Rotating before bounding: a compass model in a field on an open chain of five sites

Each site has a spin ½ with Pauli matrices X, Y, Z, and a string is a product of these. Enclose the lowest eigenvalue E₀ of
  (a) H = −3X₁X₂ + Z₂Z₃ + Y₃Y₄ − 3X₄X₅ − Y₁ − Y₂ − Y₃ − Y₄ − Y₅
  (b) H = −2X₁X₂ − Z₂Z₃ − X₃X₄ − 2Z₄Z₅ − 2Z₁ − 2Z₂ − Z₃ − 2Z₄ − 2Z₅

Bounds, including intermediate ones, are rounded outwards (lower ones down, upper ones up). Percentages come from the rounded numbers as printed.

(a) A sum Σ aP of mutually anticommuting strings squares to Σ a², so it is at least −√(Σ a²). Splitting the terms into such groups,
  −3X₁X₂ − Y₂ + Z₂Z₃ ≥ −√(9 + 1 + 1) = −√11
  −3X₄X₅ − Y₅ ≥ −√(9 + 1) = −√10
  −Y₁ − Y₃ − Y₄ + Y₃Y₄ ≥ −4 (term by term)
and E₀ ≥ −4 − √10 − √11 ≥ −10.4790.

A unitary U = exp(iθG/2) keeps the spectrum but changes this bound, so G and θ can be chosen to improve it. A string P that anticommutes with G becomes U†PU = cP + i·sPG, where c = cos θ and s = sin θ. G = Z₄X₅ with c = 0.96, s = −0.28 sends
  Y₃Y₄ → 0.96Y₃Y₄ + 0.28Y₃X₄X₅, −3X₄X₅ → −2.88X₄X₅ + 0.84Y₄, −Y₄ → −0.96Y₄ − 0.28X₄X₅, −Y₅ → −0.96Y₅ + 0.28Z₄Z₅
and gives H′ = −3X₁X₂ + Z₂Z₃ + 0.96Y₃Y₄ + 0.28Y₃X₄X₅ − 3.16X₄X₅ − 0.12Y₄ − Y₁ − Y₂ − Y₃ − 0.96Y₅ + 0.28Z₄Z₅.
G = Z₁X₂ with c = 0.96, s = −0.28 sends
  −3X₁X₂ → −2.88X₁X₂ + 0.84Y₁, Z₂Z₃ → 0.96Z₂Z₃ + 0.28Z₁Y₂Z₃, −Y₁ → −0.96Y₁ − 0.28X₁X₂, −Y₂ → −0.96Y₂ + 0.28Z₁Z₂
and gives H″ = −3.16X₁X₂ − 0.12Y₁ + 0.96Z₂Z₃ + 0.28Z₁Y₂Z₃ + 0.96Y₃Y₄ + 0.28Y₃X₄X₅ − 3.16X₄X₅ − 0.12Y₄ − 0.96Y₂ + 0.28Z₁Z₂ − Y₃ − 0.96Y₅ + 0.28Z₄Z₅.
G = X₄Z₅ with c = 0.96, s = −0.28 sends
  0.96Y₃Y₄ → 0.9216Y₃Y₄ − 0.2688Y₃Z₄Z₅, 0.28Y₃X₄X₅ → 0.2688Y₃X₄X₅ − 0.0784Y₃Y₅, −3.16X₄X₅ → −3.0336X₄X₅ + 0.8848Y₅, −0.12Y₄ → −0.1152Y₄ + 0.0336Z₄Z₅, −0.96Y₅ → −0.9216Y₅ − 0.2688X₄X₅, 0.28Z₄Z₅ → 0.2688Z₄Z₅ + 0.0784Y₄
and gives H‴ = −3.16X₁X₂ − 0.12Y₁ + 0.96Z₂Z₃ + 0.28Z₁Y₂Z₃ + 0.9216Y₃Y₄ − 0.2688Y₃Z₄Z₅ + 0.2688Y₃X₄X₅ − 0.0784Y₃Y₅ − 3.3024X₄X₅ − 0.0368Y₅ − 0.0368Y₄ + 0.3024Z₄Z₅ − 0.96Y₂ + 0.28Z₁Z₂ − Y₃.

Grouping again,
  −0.12Y₁ + 0.28Z₁Z₂ ≥ −0.305
  −3.16X₁X₂ − 0.96Y₂ + 0.96Z₂Z₃ ≥ −3.44
  0.28Z₁Y₂Z₃ − Y₃ ≥ −1.039
  −0.0368Y₄ + 0.2688Y₃X₄X₅ ≥ −0.272
  0.9216Y₃Y₄ − 3.3024X₄X₅ ≥ −3.429
  0.3024Z₄Z₅ − 0.0784Y₃Y₅ ≥ −0.313
  −0.2688Y₃Z₄Z₅ − 0.0368Y₅ ≥ −0.272
so E₀ ≥ −9.07.

For an upper bound, use the original H and take these blocks side by side (unnormalized, with Z = 1 on ↑):
  |↑↑↑⟩ + 2i|↑↑↓⟩ + 5i|↑↓↑⟩ − 4|↑↓↓⟩ + 4i|↓↑↑⟩ − 5|↓↑↓⟩ − 2|↓↓↑⟩ − i|↓↓↓⟩ on sites 1, 2 and 3, with ⟨Y₁⟩ = 14/23, ⟨Y₂⟩ = 13/23, ⟨Y₃⟩ = 22/23, ⟨X₁X₂⟩ = 18/23, ⟨Z₂Z₃⟩ = −6/23
  −i|↑↑⟩ + 3|↑↓⟩ + 3|↓↑⟩ on sites 4 and 5, with ⟨Y₄⟩ = ⟨Y₅⟩ = 6/19, ⟨X₄X₅⟩ = 18/19
A term's mean is the product of its parts' means in the blocks. This gives ⟨H⟩ = −3·(18/23) − 6/23 + (22/23)·(6/19) − 3·(18/19) − 14/23 − 13/23 − 22/23 − 6/19 − 6/19 = −3457/437 ≤ −7.9107.

Hence −9.07 ≤ E₀ ≤ −7.9107, a gap of 15% of the trial energy's depth below the spectrum's mean (at 0). Numerically (uncertified) E₀ ≈ −7.9334, so the lower bound has 98% of the slack.

(b) Grouping the terms,
  −2X₁X₂ − 2Z₂ ≥ −√(4 + 4) = −2√2
  −X₃X₄ − 2Z₄ ≥ −√(1 + 4) = −√5
  −2Z₁ − Z₃ − Z₂Z₃ − 2Z₅ − 2Z₄Z₅ ≥ −8 (term by term)
and E₀ ≥ −8 − 2√2 − √5 ≥ −13.0645.

G = Y₁X₂ with c = 0.6, s = −0.8 sends
  −2X₁X₂ → −1.2X₁X₂ − 1.6Z₁, −Z₂Z₃ → −0.6Z₂Z₃ − 0.8Y₁Y₂Z₃, −2Z₁ → −1.2Z₁ + 1.6X₁X₂, −2Z₂ → −1.2Z₂ − 1.6Y₁Y₂
and gives H′ = 0.4X₁X₂ − 2.8Z₁ − 0.6Z₂Z₃ − 0.8Y₁Y₂Z₃ − X₃X₄ − 2Z₄Z₅ − 1.2Z₂ − 1.6Y₁Y₂ − Z₃ − 2Z₄ − 2Z₅.

Grouping again,
  −2.8Z₁ − 1.6Y₁Y₂ ≥ −3.225
  0.4X₁X₂ − 0.6Z₂Z₃ ≥ −0.722
  −1.2Z₂ − 0.8Y₁Y₂Z₃ ≥ −1.443
  −Z₃ ≥ −1
  −X₃X₄ − 2Z₄ ≥ −2.237
  −2Z₅ ≥ −2
  −2Z₄Z₅ ≥ −2
so E₀ ≥ −12.627.

For an upper bound, use the original H and take these blocks side by side:
  5|↑↑⟩ + |↓↓⟩ on sites 1 and 2, with ⟨Z₁⟩ = ⟨Z₂⟩ = 12/13, ⟨X₁X₂⟩ = 5/13
  7|↑↑↑⟩ + |↓↓↑⟩ on sites 3, 4 and 5, with ⟨Z₃⟩ = ⟨Z₄⟩ = ⟨Z₄Z₅⟩ = 24/25, ⟨Z₅⟩ = 1, ⟨X₃X₄⟩ = 7/25
This gives ⟨H⟩ = −2·(5/13) − (12/13)·(24/25) − 7/25 − 2·(24/25) − 2·(12/13) − 2·(12/13) − 24/25 − 2·(24/25) − 2 = −4039/325 ≤ −12.4276.

Hence −12.627 ≤ E₀ ≤ −12.4276, a gap of 1.6% of the trial energy's depth below the spectrum's mean (at 0). Numerically E₀ ≈ −12.4691, so the lower bound has 79% of the slack.